Barta's bound for the Heisenberg model on a trivalent cage of 6 quadrilaterals and 3 hexagons

For 14 spins 1/2, H = Σ Sᵢ·Sⱼ over 21 bonds: the path 1–2–…–14, 1–8, 1–10, 2–7, 3–12, 4–13, 5–14, 6–9, 11–14. Bound the lowest energy E with total Sᶻ = 0, and the step from E to the lowest energy with Sᶻ = 1.

Bounds are rounded outwards (lower ones down, upper ones up) unless marked “about”. Errors and the step's range come from the printed bounds.

Rotating the sublattice {1,3,5,7,9,11,13} by π about z (Marshall) makes every exchange element −1/2, so E ≥ min Hψ/ψ for any ψ > 0 on the 3432 configurations with 7 spins down. By Lieb–Mattis the ground state has spin (7 − 7)/2 = 0, so E is its energy. If a counts antiparallel bonds, ψ = 1 has Hψ/ψ = 5.25 − a. As a is at most 21 and averages 21×2×7×7/(14×13) = 147/13, −15.75 ≤ E ≤ −6.057.

Take ψ = tᵃ with t = 1.32. Exchanging an antiparallel bond's spins adds −½t^(the change in a) to the diagonal energy. The worst configuration at each a:
a | configurations | down spins of the worst | Hψ/ψ
21 | 2 | {1,3,5,7,9,11,13} | −5.25 − ½(21t⁻⁴) ≥ −8.709
17 | 66 | {1,3,4,5,7,9,11} | −3.25 − ½(t⁴ + 2 + 4t⁻² + 10t⁻⁴) ≥ −8.563
15 | 258 | {2,4,5,8,9,11,12} | −2.25 − ½(10 + 4t⁻² + t⁻⁴) ≥ −8.563
13 | 918 | {3,4,5,7,8,10,11} | −1.25 − ½(t⁴ + 12) ≥ −8.768
11 | 1278 | {1,3…7,10} | −0.25 − ½(2t⁴ + 3t² + 3 + 3t⁻²) ≥ −8.261
9 | 722 | {1…6,10} | 0.75 − ½(4t⁴ + 2t² + 3) ≥ −8.565
7 | 174 | {1…7} | 1.75 − ½(4t⁴ + 2t² + 1) ≥ −6.565
5 | 12 | {1,2,3,6,7,8,9} | 2.75 − ½(t⁴ + 4t²) ≥ −2.253
3 | 2 | {1,2,6…10} | 3.75 − ½(3t⁴) ≥ −0.804
So E ≥ −8.768. Raising t worsens the row a = 13, and lowering it a = 21. Numerically, those values of a hold 23% and 16% of the true state's weight.

For comparison, H is the sum of the stars of 3 bonds around {1,3,5,7,9,11,13}, with the minima −(3 + 2)/4, so E ≥ −7×1.25 = −8.75.

The eigenvector certifies −8.09298 ≤ E ≤ −8.09297. Barta's and Rayleigh's bounds, each optimized, with parameters counted after symmetry and errors relative to that upper end:
  tᵃ (1 parameter): −8.751 (8.1%) and −7.881 (2.6%)
  a factor per bond (3 parameters): −8.662 (7.0%) and −7.882 (2.6%)
  + pairs at distance 2 (7 parameters): −8.585 (6.1%) and −7.974 (1.5%)
  + all pairs (12 parameters): −8.451 (4.4%) and −8.024 (0.85%)
Rayleigh's best t is about 1.426, and at its unrounded value Barta's bound is about −11.1.

With 6 spins down, such functions give [−7.958, −7.54]. So by them alone the singlet–triplet gap lies between −7.958 + 8.024 = 0.066 and −7.54 + 8.451 = 0.911. That sector's eigenvector certifies [−7.57191, −7.57190], and the two eigenvectors narrow the difference to [0.52106, 0.52108].